⁴⁸Ti in the d3/2–f7/2 shell model with pairing and quadrupole forces

⁴⁸Ti is modelled as six protons and ten neutrons outside an inert ³²S core, in the finite basis of the orbits 0d3/2 and 0f7/2 at ε = 0 and 2.9 MeV. They interact only through isovector pairing of time-reversed states, with G = 0.5 MeV (so that a J = 0 pair in one orbit gains (j + ½)G), and the force −0.07 MeV·(r₁r₂/b²)² P₂(cos θ₁₂) between distinct nucleons, for oscillator orbitals of length b. Bound the ground-state energy E, the lowest of 5,296 levels.

Bounds are rounded outwards (lower ones down, upper ones up). Gaps come from the printed numbers.

Diagonal elements of the interaction V, in MeV:
d3/2–d3/2, J = 0…3: −1.17, −0.03, 0.10, −0.03
d3/2–f7/2, J = 2…5: −0.16, 0.05, 0.14, −0.07 (T = 0) and −0.16, 0.05, 0.14, −0.07 (T = 1)
f7/2–f7/2, J = 0…7: −2.34, −0.27, −0.16, −0.02, 0.11, 0.18, 0.11, −0.16
Between J = 0 pairs in d3/2, f7/2, V ≈ [−1.17, −1.41; −1.41, −2.34].

Average over all determinants of protons (d3/2)⁴ (f7/2)², neutrons (d3/2)⁴ (f7/2)⁶. Pair counts times means of the unrounded V, isospin 0 then 1, are 10·(−0.0343) + 18·(−0.1095) for d3/2–d3/2 and 6.75·(−0.0375) + 21.25·(−0.0232) for f7/2–f7/2, with a mean of 0 for the other 64 pairs. With Σε = 23.2, this centroid gives E ≤ 20.14.

H is the sum over 120 pairs of V + (ε₁ + ε₂)/15, whose lowest eigenvalues, with their (J, T), are at least −3.029 (0⁺, 1), −0.095 (0⁺, 1), −0.035 (1⁺, 0), −0.035 (3⁺, 0), 0.035 (2⁻, 0) and 0.035 (2⁻, 1). So E ≥ 120·(−3.029) ≥ −363.48. By Yang's bound one pair state holds at most 16·10/(2·24) = 10/3 pairs, so filling the multiplets gives E ≥ 10·(−3.029) + 10·(−0.095) + 10·(−0.035) + (70/3)·(−0.035) + (50/3)·0.035 + 50·0.035 ≥ −30.08.

Minimizing ⟨H⟩ over two-body density matrices that obey necessary conditions gives a lower bound. Coupled to good angular momentum, the matrix has 24 entries, with ⟨T²⟩ ≥ 6. D, Q and G require ⟨O†O⟩ ≥ 0 for O = aa, a†a† and a†a, and T1 and T2 require ⟨O†O + OO†⟩ ≥ 0 for a†a†a† and a†a†a, in blocks labelled by the rank, parity and isospin of O. Where a row's optimum clearly violates a block not yet imposed, one is named. The last row gives up isospin averaging, to fix exactly Z = 6 valence protons.
conditions | blocks, largest size | E ≥ | gap | violated eigenvalue | time
D | 16, 2 | −363.370 | 6528% | G(1⁺, 0): −10 | 10 ms
DQ | 32, 2 | −64.816 | 1368% | G(1⁺, 0): −2.4 | 30 ms
DG | 40, 2 | 12.656 | 29% | Q(5⁺, 0): −0.065 | 40 ms
DQG | 56, 2 | 13.035 | 23% | T2(3/2⁻, 1/2): −0.22 | 50 ms
+T1 | 89, 7 | 13.558 | 14% | T2(3/2⁻, 1/2): −0.080 | 90 ms
+T2 | 128, 20 | 14.257 | 1.7% | – | 0.3 s
+sharp Z | 142, 40 | 14.302 | 0.90% | – | 1 s
From above, Hartree–Fock (0.1 s) gives 18.341 and diagonalization in the better parity sector (2,654 states, 0.4 s) gives 14.354. So 14.302 ≤ E ≤ 14.354 MeV, with the lower bound from the +sharp Z row, whose own certificate isn't printed. Gaps to that upper bound are shares of 5.786 MeV, the trial state's gain below the centroid.

In the trial state, the DQG certificate's squares make up its gap of 1.319 MeV (Q 58%, G 42%). Of its 24 G blocks, these matter most. Listed, from unrounded values, are the lowest eigenvalue at the DQ optimum, the MeV lost if the block is dropped, its squares' value in the trial state, and the main transitions in its leading square.
block | eigenvalue | loss | value | transitions
(3⁺, 0) | −2.38 | 4.0 | 0.01 | 81% d3/2→d3/2, 19% f7/2→f7/2
(5⁺, 0) | −2.38 | 3.7 | 0.02 | 100% f7/2→f7/2
(1⁺, 0) | −2.38 | 1.3 | <0.001 | 98% f7/2→f7/2
(7⁺, 0) | −2.38 | 1.2 | 0.01 | 100% f7/2→f7/2
(5⁻, 0) | −1.71 | 0.44 | 0.01 | 94% f7/2→d3/2, 6% d3/2→f7/2
(2⁻, 0) | −1.71 | 0.36 | 0.004 | 94% f7/2→d3/2, 6% d3/2→f7/2
(4⁻, 0) | −1.71 | 0.25 | 0.01 | 93% f7/2→d3/2, 7% d3/2→f7/2
(3⁻, 0) | −1.71 | 0.19 | 0.01 | 93% f7/2→d3/2, 7% d3/2→f7/2

The orbits' occupations (uncertified), and the number of pairs in the fullest J = 0 isotriplet, with I the total spin:
optimum | d3/2 | f7/2 | pairs | ⟨I²⟩
DQ | 6.34 | 9.66 | 28.86 | −636.6
DQG | 7.69 | 8.31 | 3.57 | 0.0
+T1 | 7.61 | 8.39 | 3.65 | 0.0
+T2 | 7.67 | 8.33 | 3.49 | 0.1
Hartree–Fock | 8.00 | 8.00 | 3.00 | 16.8
diagonalization | 7.69 | 8.31 | 3.47 | 0

Neighbouring nuclei, with the same H, have these two lower bounds and upper bound:
nucleus | DQG | +T2, proton number fixed exactly | E ≤
⁴⁶Ti | 6.44 | 7.60 | 7.66
⁴⁷Ti | 9.45 | 10.76 | 12.32
⁴⁸Ti | 13.03 | 14.30 | 14.36
⁴⁹Ti | 17.53 | 19.35 | 19.76
Removing a neutron from ⁴⁸Ti changes E by −3.60 to −1.98 MeV. E(⁴⁷Ti) + E(⁴⁹Ti) − 2E(⁴⁸Ti) is between 1.39 and 3.48, so ⁴⁸Ti lies below its neighbours' mean.